Handy–Bessis bounds for the potential −0.5/r − 3r + 0.5r⁶ (three dimensions, ℓ = 3)

A particle in three dimensions has H = p² + V(r), with V = −0.5/r − 3r + 0.5r⁶ and ħ = 2m = 1. Its angular momentum is ℓ = 3. Bound the lowest level of this sector, E₀.

Bounds, including derived ones, are rounded outwards (lower ones down, upper ones up). Widths and widening factors come from the printed numbers.

The reduced radial function u obeys −u″ + Uu = Eu, with U = 12r⁻² − 0.5r⁻¹ − 3r + 0.5r⁶, and vanishes at the origin like r⁴. The lowest state has no node, so μₜ = ∫rᵗ Gu dr, with G = r⁴, are the moments of a positive measure. For a test function Gh, (H − E)Gh = GR with
  R = −h″ − 8r⁻¹h′ + (0.5r⁶ − 3r − 0.5r⁻¹ − E)h.
At E = E₀, ∫GRu dr = 0. Taking h = rᵗ gives
  0.5μₜ₊₆ − 3μₜ₊₁ − Eμₜ − 0.5μₜ₋₁ − t(t + 7)μₜ₋₂ = 0
With μ₀ = 1, in terms of E, μ₁, μ₋₁, μ₂, μ₃ and μ₄,
  μ₆ = 2E + 6μ₁ + μ₋₁
  μ₇ = 1 + 2Eμ₁ + 16μ₋₁ + 6μ₂
  μ₈ = 36 + μ₁ + 2Eμ₂ + 6μ₃
  μ₉ = 60μ₁ + μ₂ + 2Eμ₃ + 6μ₄

Their Hankel matrix must be positive, also when weighted by r⁻¹. For instance,
  μ₄μ₆ − μ₅² = 2Eμ₄ + 6μ₁μ₄ + μ₄μ₋₁ − μ₅² ≥ 0
  μ₅μ₇ − μ₆² = −4E² − 24Eμ₁ + μ₅ − 4Eμ₋₁ − 36μ₁² + 2Eμ₁μ₅ − 12μ₁μ₋₁ + 6μ₂μ₅ + 16μ₅μ₋₁ − μ₋₁² ≥ 0
Where that fails, some h has R > 0, which the integral above forbids at E₀. At E = 8,
  h = r² − 4r + 4.15
  h′ = 2r − 4
  h″ = 2
  R = 0.5r⁸ − 2r⁷ + 2.075r⁶ − 3r³ + 4r² + 19.05r − 49.2 + 29.925r⁻¹
R is positive for r > 0, with minimum 0.29 at r ≈ 1.28. As h > 0 too, the local energy E + R/h exceeds E, and E₀ > 8 (Barta).
At E = 16,
  h = r⁴ − 6r³ + 11r² − 3.7r − 4.57
  h′ = 4r³ − 18r² + 22r − 3.7
  h″ = 12r² − 36r + 22
  R = 0.5r¹⁰ − 3r⁹ + 5.5r⁸ − 1.85r⁷ − 2.285r⁶ − 3r⁵ + 2r⁴ + 62.5r³ − 205.9r² + 247.41r − 123.03 + 31.885r⁻¹
R is positive for r > 0, with minimum 0.079 at r ≈ 1.70. Here h changes sign at r ≈ 1.92. Kept only where h < 0, so that hR < 0, the test function is a trial state of energy below E, so E₀ < 16.
The table has the best bounds found as more moments are used, each with an exactly checked h. Diagonalization guides the search for E. The interval's width is relative to the first excitation energy in this sector, E₁ − E₀ ≈ 13.8.

moments up to | matrix size | E₀ | width | seconds
r⁶ | 4 | none | — | 0.01
r⁸ | 5 | ≥ 8.9 | — | 0.02
r¹⁰ | 6 | [10.1, 14.5] | 0.32 | 0.02
r¹² | 7 | [11.28, 12.02] | 0.054 | 0.03
r¹⁴ | 8 | [11.49, 11.66] | 0.012 | 0.03
r¹⁶ | 9 | [11.573, 11.607] | 0.0025 | 0.05
r²⁰ | 11 | [11.58520, 11.5868] | 1.2×10⁻⁴ | 0.07
r²⁴ | 13 | [11.585581, 11.58566] | 5.7×10⁻⁶ | 0.1
r²⁸ | 15 | [11.5855936, 11.5855968] | 2.3×10⁻⁷ | 0.2

With moments up to r¹²: leaving out the matrix weighted by r⁻¹ widens the interval to [7.0, 30.0], by a factor of 31. Any positive factor may multiply both the measure and the test function, which changes the recursion. With moments up to r¹², and factors scaled to the diagonalized state's size:

factor | E₀ | width
exp(−1.4r) | [11.32, 12.07] | 0.054
exp(−4r) | [11.29, 12.4] | 0.080
exp(−10r) | [9.8, 19.7] | 0.72
exp(−0.5r²) | [11.43, 11.75] | 0.023
exp(−r²) | [11.48, 11.68] | 0.014
exp(−3r²) | [10.0, 13.7] | 0.27

With the factor exp(−r²),
  R = −h″ + (4r − 8r⁻¹)h′ + (0.5r⁶ − 4r² − 3r + 18 − 0.5r⁻¹ − E)h
  0.5μₜ₊₆ − 4μₜ₊₂ − 3μₜ₊₁ + [2(2t + 9) − E]μₜ − 0.5μₜ₋₁ − t(t + 7)μₜ₋₂ = 0
At E = 11.3,
  h = r⁴ − 5.6r³ + 10.4r² − 7.97r + 3.68
  h′ = 4r³ − 16.8r² + 20.8r − 7.97
  h″ = 12r² − 33.6r + 20.8
  R = 0.5r¹⁰ − 2.8r⁹ + 5.2r⁸ − 3.985r⁷ − 2.16r⁶ + 19.4r⁵ − 2.1r⁴ − 104.54r³ + 120.87r² + 66.481r − 158.559 + 61.92r⁻¹
R is positive for r > 0, with minimum 0.031 at r ≈ 1.52. Also h > 0, so E₀ > 11.3.
At E = 11.7,
  h = r⁶ − 9.2r⁵ + 33r⁴ − 59.2r³ + 58r² − 30.68r + 4.527
  h′ = 6r⁵ − 46r⁴ + 132r³ − 177.6r² + 116r − 30.68
  h″ = 30r⁴ − 184r³ + 396r² − 355.2r + 116
  R = 0.5r¹² − 4.6r¹¹ + 16.5r¹⁰ − 29.6r⁹ + 25r⁸ + 18.46r⁷ − 71.8365r⁶ − 104.66r⁵ + 608.1r⁴ − 599.14r³ − 519.068r² + 1417.415r − 1000.1399 + 243.1765r⁻¹
R is positive for r > 0, with minimum 0.0091 at r ≈ 1.23. Here h changes sign at r ≈ 0.222 and 2.40, so E₀ < 11.7.

moments up to | E₀ with this factor | width | seconds
r⁶ | none | — | 0.01
r⁸ | [9.3, 12.5] | 0.23 | 0.02
r¹⁰ | [11.36, 12.4] | 0.075 | 0.02
r¹² | [11.48, 11.68] | 0.014 | 0.03
r¹⁴ | [11.559, 11.601] | 0.0030 | 0.04
r¹⁶ | [11.5839, 11.593] | 6.6×10⁻⁴ | 0.05
r²⁰ | [11.58550, 11.58583] | 2.4×10⁻⁵ | 0.08
r²⁴ | [11.585585, 11.5855984] | 9.7×10⁻⁷ | 0.1
r²⁸ | [11.5855938, 11.5855944] | 4.3×10⁻⁸ | 0.2

Let E* be the lowest level for ℓ = 4. With test functions r⁵ exp(−r²) h,
  R = −h″ + (4r − 10r⁻¹)h′ + (0.5r⁶ − 4r² − 3r + 22 − 0.5r⁻¹ − E)h
  0.5μₜ₊₆ − 4μₜ₊₂ − 3μₜ₊₁ + [2(2t + 11) − E]μₜ − 0.5μₜ₋₁ − t(t + 9)μₜ₋₂ = 0
  μ₆ = −44 + 2E + 6μ₁ + μ₋₁ + 8μ₂
  μ₇ = 1 − 52μ₁ + 2Eμ₁ + 20μ₋₁ + 6μ₂ + 8μ₃
  μ₈ = 44 + μ₁ − 60μ₂ + 2Eμ₂ + 6μ₃ + 8μ₄
At E = 16.3,
  h = r⁴ − 5.4r³ + 9.7r² − 7.4r + 3.67
  h′ = 4r³ − 16.2r² + 19.4r − 7.4
  h″ = 12r² − 32.4r + 19.4
  R = 0.5r¹⁰ − 2.7r⁹ + 4.85r⁸ − 3.7r⁷ − 2.165r⁶ + 18.6r⁵ − 0.9r⁴ − 95.58r³ + 91.11r² + 106.76r − 188.781 + 72.165r⁻¹
R is positive for r > 0, with minimum 0.026 at r ≈ 1.48. Also h > 0, so E* > 16.3.
At E = 16.6,
  h = r⁶ − 9r⁵ + 32r⁴ − 57.9r³ + 58r² − 31.2r + 5.046
  h′ = 6r⁵ − 45r⁴ + 128r³ − 173.7r² + 116r − 31.2
  h″ = 30r⁴ − 180r³ + 384r² − 347.4r + 116
  R = 0.5r¹² − 4.5r¹¹ + 16r¹⁰ − 28.95r⁹ + 25r⁸ + 17.4r⁷ − 69.077r⁶ − 93.5r⁵ + 541r⁴ − 442.66r³ − 784.434r² + 1746.982r − 1233.1516 + 309.477r⁻¹
R is positive for r > 0, with minimum 0.0034 at r ≈ 1.73. Here h changes sign at r ≈ 0.257 and 2.41, so E* < 16.6.
Moments up to r²⁸ put E* in [16.5312024, 16.5312030], and E* − E₀ in [4.9456080, 4.9456092].